An infinite trigonal-prismatic (1H) layer of HgI₂, with a cell of 8.3 bohr and model ions

The sheet has two axes of 8.3 bohr at 120°, and each cell holds Hg at (0, 0, 0) and I at (1/3, 2/3, 3.55), (1/3, 2/3, −3.55), given as two fractions of those axes and a height z in bohr. The atoms are clamped model ions, with Z = 2, r_c = 1 for Hg, and Z = 7, r_c = 1 for I. They repel as point charges, and attract an electron by −Z[erf(2r/r_c + 2) + erf(2r/r_c − 2)]/2r. Electrons, N = 16 per cell, move in all of three-dimensional space with kinetic energy p²/2 and repulsion 1/r (atomic units). Bound the ground-state energy per cell, e, in the limit of large periodic supercells.

Bounds are rounded outwards (lower ones down, upper ones up). Gaps and percentages come from the printed numbers.

From below. Replace the repulsion by erf(r/s)/r with s = 1.7, which is smaller and has a positive Fourier transform. Its energy then lies above its tangent at any reference charge (Onsager). Neutralize each ion by Gaussian clouds ∝ exp(−r²/w²), with the charges Hg 2 (w = 3.2); I 7 (w = 1.9). The electrons become independent, and a cloud of charge q adds q erf(r/√(w² + s²))/r to its ion's potential, which makes it short-ranged:

r | 0.5 | 1 | 2 | 3 | 5
Hg | 0.30 | −0.39 | −0.43 | −0.16 | −0.020
I | 2.0 | −0.55 | −0.93 | −0.22 | −0.0078

The constants per cell are −N/(s√π) = −5.310 for the electrons' self-energy, −17.856 for the clouds', and 0.597 from the leftover repulsions Σqq′ erfc(d/√(w² + w′² + s²))/d between sites at distance d. They come from these pairs, at unrounded d:

pair | d | number per cell | energy
Hg–I | 5.964 | 6 | 0.553
I–I | 7.100 | 1 | 0.011
Hg–Hg | 8.300 | 3 | 0.022
I–I | 8.300 | 6 | 0.008
Hg–I | 10.22 | 6 | 0.003
others | – | – | 0.0001

Neumann walls can only lower the levels, so cut space at a centred slab of thickness 18. Outside it the potential exceeds −0.0034, so nothing there lies below the Fermi level, −0.198. Each screened ion's potential is negative from the walls on, so adding its mirror images lowers the potential inside and makes it periodic. Those bands are certified with 2074 cosine and plane waves, where a Schur complement for the others costs 0.013, and on 81 k-points, where concavity in k costs 0.025. With both allowances they sum to at least −5.097, and the occupied ones, with all but the farthest waves' part of that complement, are:

band | parity | near k = 0 | sampled range | electrons | energy
1 | even in z | −0.578 | −0.578 to −0.567 | 2 | −1.141
2 | odd in z | −0.565 | −0.565 to −0.555 | 2 | −1.117
3 | even in z | −0.284 | −0.286 to −0.279 | 2 | −0.563
4 | even in z | −0.210 | −0.255 to −0.210 | 2 | −0.496
5 | even in z | −0.210 | −0.251 to −0.210 | 2 | −0.454
6 | odd in z | −0.210 | −0.249 to −0.209 | 2 | −0.472
7 | odd in z | −0.199 | −0.232 to −0.199 | 2 | −0.425
8 | odd in z | −0.199 | −0.204 to −0.198 | 2 | −0.402
The energies total −5.070. Concavity, the farthest waves and rounding take off another 0.027.

From above. Take Bloch orbitals that vanish on the walls (1965 waves, periodic parts frozen around each of 25 k-points). Confining the electric field to the slab can only raise its energy (Thomson), which bounds the electrostatics by an Ewald sum over mirror images, whose cores only repel. The freezing damps exchange at separation r by no more than a factor 1 − (r/19)², and what lies beyond is negative and dropped.

trial state | kinetic | ions and Hartree ≤ | exchange ≤ | e ≤ | time
unpolarized | 6.708 | −25.848 | −4.357 | −23.49 | 35 s

The lower bound depends on the clouds as follows, each with its own s. The sums list the three constants in the order above, and gaps are relative to the trial state's exchange energy.

clouds | s | constants + bands | e ≥ | gap to −23.49, over 4.357 | time
points (w = 0) | 2.6 | −3.472 − 22.134 + 0.018 − 5.002 | −30.59 | 163% | 9 s
Hg 2 (w = 3.2); I 7 (w = 1.9) | 1.7 | −5.310 − 17.856 + 0.597 − 5.097 | −27.67 | 96% | 7 s

At fixed clouds, s trades two losses, measured here in the best trial state: the dropped repulsion erfc(r/s)/r, mirror images included, and the energy of the density's fluctuations about its mean.

s | dropped repulsion | fluctuations | constants + bands | e ≥
0.77 | 0.398 | 7.71 | −11.723 − 20.272 + 0.393 − 1.109 | −32.72
1.2 | 0.960 | 3.88 | −7.523 − 19.271 + 0.463 − 2.277 | −28.61
1.7 | 1.89 | 2.10 | −5.310 − 17.856 + 0.597 − 5.097 | −27.67
2.1 | 2.79 | 1.41 | −4.299 − 16.665 + 0.758 − 7.890 | −28.10
2.5 | 3.80 | 0.995 | −3.611 − 15.501 + 0.981 − 10.873 | −29.01

The walls can also be moved in. The spreads are the electrons' uncertified rms z.

slab | potential outside ≥ | e ≥ (Neumann) | spread | e ≤ (Dirichlet) | spread
14 | −0.12 | −27.81 | 3.71 | −23.32 | 3.56
16 | −0.022 | −27.69 | 3.65 | −23.47 | 3.62
18 | −0.0034 | −27.67 | 3.63 | −23.49 | 3.65

So −27.67 ≤ e ≤ −23.49, a gap of 0.261 per electron. Per cell it is 96% of the trial exchange energy and 18% of the upper bound's size. Narrowing the slab to 14 costs 0.14 below and 0.17 above. At s = 1.7 the two losses make up 45.2% and 50.2% of the gap, and the band sum's allowances 0.9%, which leaves 3.7% for the rest.